A particle in a polyiamond of 16 triangles

▲A ▼B ▲C ▼D ▲E ▼F ▲G
·· ·· ▼H ▲I ▼J ▲K ··
▲L ▼M ▲N ▼O ▲P ·· ··

These equilateral triangles of side 1 are joined along their common edges. Bound the lowest eigenvalue λ₁ of the continuum −∇² with hard walls. How fast do the bounds converge?

Bounds are rounded outwards (lower ones down, upper ones up), and the tabulated levels μ are rounded down. Gaps and errors come from the printed numbers.

The area is 4√3, so Faber–Krahn gives λ₁ ≥ 2.622. Along the three lattice directions, chord lengths ℓ are at most (3, 3, 3) in O; (4, 3, 2) in C and E; (3, 3, 2) in I. Each chord costs at least π²/ℓ², |∇ψ|² is 2/3 of the three squared derivatives' sum, and no triangle, listed or not, has a smaller Σ1/ℓ² than the first, so λ₁ ≥ (2π²/3)(1/9 + 1/9 + 1/9) ≥ 2.193.

Crouzeix–Raviart functions are linear on each triangle and match only at edge midpoints. Their lowest level μ obeys μu = 16u − 4s, where s sums u over the other edges of an edge's two triangles. By Collatz–Wielandt, the largest s/u for any positive u on the 16 inner edges bounds μ from below:

edge | u | s | s/u ≤
AB | 12 | 36 | 3.000
BC | 36 | 12 + 48 + 51 = 111 | 3.084
CD | 48 | 36 + 51 + 61 = 148 | 3.084
CH | 51 | 36 + 48 + 75 = 159 | 3.118
DE | 61 | 48 + 54 + 88 = 190 | 3.115
EF | 54 | 61 + 88 + 18 = 167 | 3.093
EJ | 88 | 61 + 54 + 99 + 60 = 274 | 3.114
FG | 18 | 54 | 3.000
HI | 75 | 51 + 99 + 84 = 234 | 3.120
IJ | 99 | 88 + 75 + 84 + 60 = 307 | 3.102
IO | 84 | 75 + 99 + 46 + 42 = 262 | 3.120
JK | 60 | 88 + 99 = 187 | 3.117
LM | 6 | 17 | 2.834
MN | 17 | 6 + 46 = 52 | 3.059
NO | 46 | 84 + 17 + 42 = 143 | 3.109
OP | 42 | 84 + 46 = 130 | 3.096

So μ ≥ 16 − 4×78/25 = 88/25, from HI. Liu's bound 1/λ₁ ≤ 1/μ + (0.1893h)² allows for what such functions miss on triangles of side h. With h = 1 it gives λ₁ ≥ 3.125. From above, take a continuous piecewise linear ψ with these values on the lattice with h = 1/2, where dots lie on the wall:

     ·   ·   ·   ·   ·   ·   ·
   ·   1   6  12  13   7   2   ·
 ·   ·   ·  12  19  15   ·   ·   ·
           ·  13  15   7   ·
     ·   ·   ·   8   ·   ·   ·
   ·   0   1   3   3   ·
 ·   ·   ·   ·   ·   ·   ·

With Σψ² = 1659 and Σψψ′ = 3445 over neighbouring pairs, λ₁ ≤ 32(4977 − 3445)/(4977 + 3445) ≤ 5.821. On finer meshes, the same two methods give:

h | edges | μ | lower | upper | gap/upper | time
1/2 | 80 | 4.398 | 4.231 | 5.813 | 27% | 20 ms
1/4 | 352 | 4.7241 | 4.6746 | 5.2256 | 11% | 20 ms
1/8 | 1472 | 4.8518 | 4.8386 | 5.0441 | 4.1% | 40 ms
1/16 | 6016 | 4.903178 | 4.89981 | 4.98042 | 1.6% | 0.4 s (also bounding λ₂ to λ₅)

Given λ₂ ≥ 9.81 from the last mesh, Lehmann–Goerisch with 1769 quartic functions narrows this to 4.93961 ≤ λ₁ ≤ 4.93998.

Against λ₁ ≈ 4.93980, halving h divides the lower bound's error by 2.67, 2.62 and 2.53 in turn, and the upper bound's by 3.06, 2.74 and 2.57. The widest corners are 300°, where ψ grows as r^(3/5), so the factor should tend to 2^(6/5) = 2.30 rather than 4.